Intermediate Hamiltonians for the Tietz potential

In the continuum in three dimensions, H = −½∇² + V(r) in atomic units, with V(r) = −60/(r(1 + 2r)²). Bound the lowest level E with ℓ = 0 and with ℓ = 1, by splitting off a solvable Coulomb Hamiltonian H₀ and projecting the rest on N functions. Errors, in brackets, are relative to the binding energy.

Bounds are rounded outwards (lower ones down, upper ones up), and the Sturmians' κ and Z in the safe direction. Errors come from the printed numbers.

Write H = H₀ + W with W > 0. By Cauchy–Schwarz, W ≥ Σ|i⟩(B⁻¹)ᵢⱼ⟨j| for any N functions, where Bᵢⱼ = ⟨i|1/W|j⟩. Bazley takes H₀'s lowest eigenstates, so the levels are bounded below by those of an N×N matrix, but capped at the first level of H₀ that is left out. Ritz's upper bound uses ⟨i|W|j⟩ in place of B⁻¹. Integrals and eigenvalues are enclosed in interval arithmetic, and errors are measured from the middle of a validated node count's interval. The tables give that matrix's lowest eigenvalue, the cap, and the resulting bounds.

For ℓ = 0, −1576.59086 < E < −1576.59085, and the next level is between −266.007 and −266.006. The base potential −60/r leaves W = 240(1 + r)/(1 + 2r)². H₀'s levels begin −1800, −450 and −200, and its first two reduced radial functions are r e^(−60r) and (1 − 30r)r e^(−30r). In the first, ⟨1/W⟩ ≈ 0.004482501, whose inverse 223.0897 replaces ⟨W⟩ ≈ 223.451. For N = 2, with normalized functions, B ≈ [[0.00448250, −0.000119581], [−0.000119581, 0.00545971]] and B⁻¹ ≈ [[223.220, 4.88907], [4.88907, 183.267]].
N | matrix's lowest | cap | lower | Ritz | lower, next level
1 | −1576.9103 | −450 | −1576.92 (0.021%) | −1576.549 (0.0027%) | −450 (69%)
2 | −1576.798 | −200 | −1576.80 (0.013%) | −1576.571 (0.0013%) | −266.72 (0.27%)
3 | −1576.775 | −112.5 | −1576.78 (0.012%) | −1576.574 (0.0011%) | −266.46 (0.17%)
4 | −1576.767 | −72 | −1576.77 (0.011%) | −1576.576 (0.00094%) | −266.38 (0.14%)
6 | −1576.761 | −1800/49 | −1576.77 (0.011%) | −1576.577 (0.00088%) | −266.33 (0.12%)

Bound Coulomb states are not complete, but the Sturmians Sₙ, which are r e^(−κr) times Laguerre polynomials orthonormal in the weight 1/r, are. With a base −Z/r, they make H₀ + ½κ² diagonal, with entries κ(n + 1) − Z for n = 0, 1, …. Projecting W on Sₙ/r then proves E ≥ −½κ² if that diagonal plus B⁻¹ is positive, and no omitted entry is negative. Any Z ≥ 60 keeps W positive, and Z is taken about as large as the omitted entries allow. The Ritz column uses its own κ, at which −½κ² is its result. For N = 1, κ = 56.1548 and Z = 112 give the entries −55.8452 and 0.3096, and B⁻¹ ≈ 55.845235 lifts the first to 0.000035. For N = 2, κ = 56.1532072 and Z = 168 give the entries −111.8467928, −55.6935856 and 0.4596216. Then B ≈ [[0.0089364056339, 0.00020189686211], [0.00020189686211, 0.0086830061585]], and the sum [[0.113836538, −2.60330343], [−2.60330343, 59.5344334]] has determinant 5.0×10⁻⁶.
N | κ | Z | lower | Sturmian Ritz | time
1 | 56.1548 | 112 | −1576.681 (0.0057%) | −1569.6 (0.44%) | 0.1 s
2 | 56.1532072 | 168 | −1576.59134 (0.000031%) | −1576.534 (0.0036%) | 0.3 s
From below, one Sturmian beats the best result with six bound states.

For ℓ = 1, −258.531079 < E < −258.531078, and the next level is between −56.480 and −56.479. With the base −60/r, H₀'s levels begin −450, −200 and −112.5, and its first two reduced radial functions are r²e^(−30r) and (1 − 10r)r²e^(−20r). In the first, ⟨1/W⟩ ≈ 0.00523948, whose inverse 190.859 replaces ⟨W⟩ ≈ 192.446. For N = 2, with normalized functions, B ≈ [[0.00523948, −0.000393019], [−0.000393019, 0.00693640]] and B⁻¹ ≈ [[191.673, 10.8603], [10.8603, 144.782]].
N | matrix's lowest | cap | lower | Ritz | lower, next level
1 | −259.141 | −200 | −259.15 (0.24%) | −257.55 (0.38%) | −200 (254%)
2 | −258.906 | −112.5 | −258.91 (0.15%) | −258.29 (0.093%) | −112.5 (99%)
3 | −258.836 | −72 | −258.84 (0.12%) | −258.38 (0.058%) | −72.0 (27%)
4 | −258.806 | −50 | −258.81 (0.11%) | −258.41 (0.047%) | −56.64 (0.28%)
6 | −258.782 | −225/8 | −258.79 (0.10%) | −258.432 (0.038%) | −56.64 (0.28%)

With Sturmians, the entries are κ(n + 2) − Z. For N = 1, κ = 22.838 and Z = 68.4 give the entries −22.724 and 0.114, and B⁻¹ ≈ 22.724061 lifts the first to 0.000061. For N = 2, κ = 22.745 and Z = 90 give the entries −44.51, −21.765 and 0.98. Then B ≈ [[0.0221586333, 0.00278876952], [0.00278876952, 0.0207101900]], and the sum [[1.397135, −6.181711], [−6.181711, 27.35282]] has determinant 0.0020.
N | κ | Z | lower | Sturmian Ritz | time
1 | 22.838 | 68.4 | −260.8 (0.88%) | −236 (8.7%) | 0.1 s
2 | 22.745 | 90 | −258.67 (0.054%) | −256.5 (0.79%) | 0.4 s
3 | 22.73933 | 113 | −258.5386 (0.0029%) | −258.35 (0.070%) | 0.6 s
4 | 22.739022 | 136 | −258.53157 (0.00019%) | −258.514 (0.0066%) | 0.9 s
From below, two Sturmians beat the best result with six bound states.